The best order of 8 unequal ions in a linear harmonic trap

8 classical particles move on the x axis: 5 of kind A (charge q = 1, trap energy 0.5x²) and 3 of kind B (charge q = 2, trap energy 0.5x²). A pair at distance r adds qq′/r. Find the order in the ground state, and enclose its energy E₀.

Bounds, including the cost of other orders, are rounded outwards (lower ones down, upper ones up), and the closest rival's energy down and its slack up. Percentages come from the printed bounds.

Clusters first. Write each trap energy as kx²/2. The k total 8, so Lagrange's identity bounds the trap energy below by Σ_pairs kk′r²/16, and each pair can be minimized alone.
pair | number | energy | best r | minimum
AA | 10 | (1/16)r² + 1/r | 2 | 0.7500
AB | 15 | (1/16)r² + 2/r | 2.52 | 1.1906
BB | 3 | (1/16)r² + 4/r | 3.175 | 1.8899
So E₀ ≥ 31.02. The sum of a triple's three such pair energies has the minimum (certified as below) AAA 2.510 (×10), AAB 3.394 (×30), BAB 4.500 (×15), BBB 6.326 (×1). Each pair lies in 6 triples, and dividing the total by 6 gives E₀ ≥ 33.45. The 70 clusters of 4, divided by 15, give 35.36. The 56 clusters of 5, divided by 20, give 36.99.

In a fixed order each pair energy is convex in x′ − x, so it lies above its tangent at trial positions, a constant force qq′/r². The particles then decouple. With G the net force on one from the others, minimizing kx²/2 − Gx gives E ≥ E_trial − Σ (kx − G)²/(2k) for that whole order. Take BAAAAABB at −2.93, −1.75, −1.05, −0.4, 0.23, 0.88, 1.83, 3.2. For each later particle, a row gives the distance, the pair energy and the force on that particle.
B₁ | 1.18, 1.69492, 1.4364 | 1.88, 1.06383, 0.5659 | 2.53, 0.79051, 0.3125 | 3.16, 0.63291, 0.2003 | 3.81, 0.52493, 0.1378 | 4.76, 0.84034, 0.1765 | 6.13, 0.65253, 0.1064
A₂ | 0.7, 1.42857, 2.0408 | 1.35, 0.74074, 0.5487 | 1.98, 0.50505, 0.2551 | 2.63, 0.38023, 0.1446 | 3.58, 0.55866, 0.1561 | 4.95, 0.40404, 0.0816
A₃ | 0.65, 1.53846, 2.3669 | 1.28, 0.78125, 0.6104 | 1.93, 0.51813, 0.2685 | 2.88, 0.69444, 0.2411 | 4.25, 0.47059, 0.1107
A₄ | 0.63, 1.5873, 2.5195 | 1.28, 0.78125, 0.6104 | 2.23, 0.89686, 0.4022 | 3.6, 0.55556, 0.1543
A₅ | 0.65, 1.53846, 2.3669 | 1.6, 1.25, 0.7813 | 2.97, 0.6734, 0.2267
A₆ | 0.95, 2.10526, 2.2161 | 2.32, 0.86207, 0.3716
B₇ | 1.37, 2.91971, 2.1312
particle | G | kx | slack
B₁ | −2.9358 | −2.93 | 1.7×10⁻⁵
A₂ | −1.7905 | −1.75 | 0.00082
A₃ | −0.9909 | −1.05 | 0.0017
A₄ | −0.4583 | −0.4 | 0.0017
A₅ | 0.2104 | 0.23 | 0.00019
A₆ | 0.9405 | 0.88 | 0.0018
B₇ | 1.8421 | 1.83 | 7.3×10⁻⁵
B₈ | 3.1825 | 3.2 | 0.00015
The rows' pair energies sum to 6.19997 + 4.01729 + 4.00287 + 3.82097 + 3.46186 + 2.96733 + 2.91971, and the trap adds 13.66305. The minimum for BAAAAABB is therefore in [41.0465, 41.0531].

trial for BAAAAABB | lower | upper | gap/E₀
equal spacing 0.9 from −3.15, matched to the equilibrium | 24 | 44 | 49%
equilibrium rounded to 0.1 | 39.8 | 41.2 | 3.4%
equilibrium rounded to 0.01 | 41.0465 | 41.0531 | 0.016%
equilibrium rounded to 0.001 | 41.052640 | 41.052683 | 0.00010%
Measured from the final upper bound, the cluster bounds leave 24%, 19%, 14% and 9.9%.

The closest rival, BAAAABAB, taken at −2.96, −1.79, −1.08, −0.44, 0.2, 1.05, 1.93, 3.1, has the unbalanced forces −0.023, 0.062, −0.088, 0.065, −0.036, 0.022, −0.03, 0.017, so it can't go below its energy less its slack, 41.740 − 0.010 = 41.73. Certifying all 28 orders (up to reflection) at their equilibria, in interval arithmetic, took 0.06 s. The table has the lowest 14 and the highest two.
rank | order | spacings | E, at least
1 | BAAAAABB | 1.18, 0.71, 0.65, 0.63, 0.65, 0.95, 1.37 | 41.052680
2 | BAAAABAB | 1.18, 0.70, 0.65, 0.64, 0.85, 0.88, 1.17 | 41.740
3 | BAAABAAB | 1.17, 0.70, 0.65, 0.82, 0.82, 0.70, 1.17 | 42.05
4 | ABAAAABB | 0.96, 0.94, 0.65, 0.63, 0.65, 0.95, 1.36 | 42.46
5 | ABAAABAB | 0.95, 0.94, 0.65, 0.64, 0.85, 0.87, 1.17 | 43.16
6 | AABAAABB | 0.79, 0.85, 0.85, 0.64, 0.65, 0.95, 1.36 | 43.26
7 | ABBAAAAB | 0.94, 1.13, 0.85, 0.63, 0.64, 0.70, 1.17 | 43.26
8 | ABAABAAB | 0.95, 0.93, 0.66, 0.82, 0.82, 0.70, 1.17 | 43.50
9 | ABABAAAB | 0.95, 0.94, 0.83, 0.81, 0.65, 0.70, 1.17 | 43.52
10 | AAAAABBB | 0.80, 0.68, 0.64, 0.63, 0.84, 1.15, 1.34 | 43.58
11 | AAABAABB | 0.79, 0.68, 0.81, 0.82, 0.66, 0.95, 1.36 | 43.67
12 | AAAABABB | 0.79, 0.68, 0.64, 0.81, 0.84, 0.95, 1.35 | 43.77
13 | AABAABAB | 0.79, 0.84, 0.85, 0.64, 0.85, 0.87, 1.17 | 43.98
14 | AABABAAB | 0.78, 0.84, 0.86, 0.83, 0.82, 0.70, 1.17 | 44.34
27 | AABABBAA | 0.78, 0.83, 0.85, 0.82, 1.04, 0.83, 0.78 | 46.76
28 | AAABBBAA | 0.78, 0.67, 0.79, 1.02, 1.04, 0.82, 0.77 | 47.28
The first equilibrium's energy is at most 41.052681. So 41.052680 ≤ E₀ ≤ 41.052681, and the ground state is BAAAAABB. Any inequivalent order costs at least 0.68 more, about 1.7% of E₀.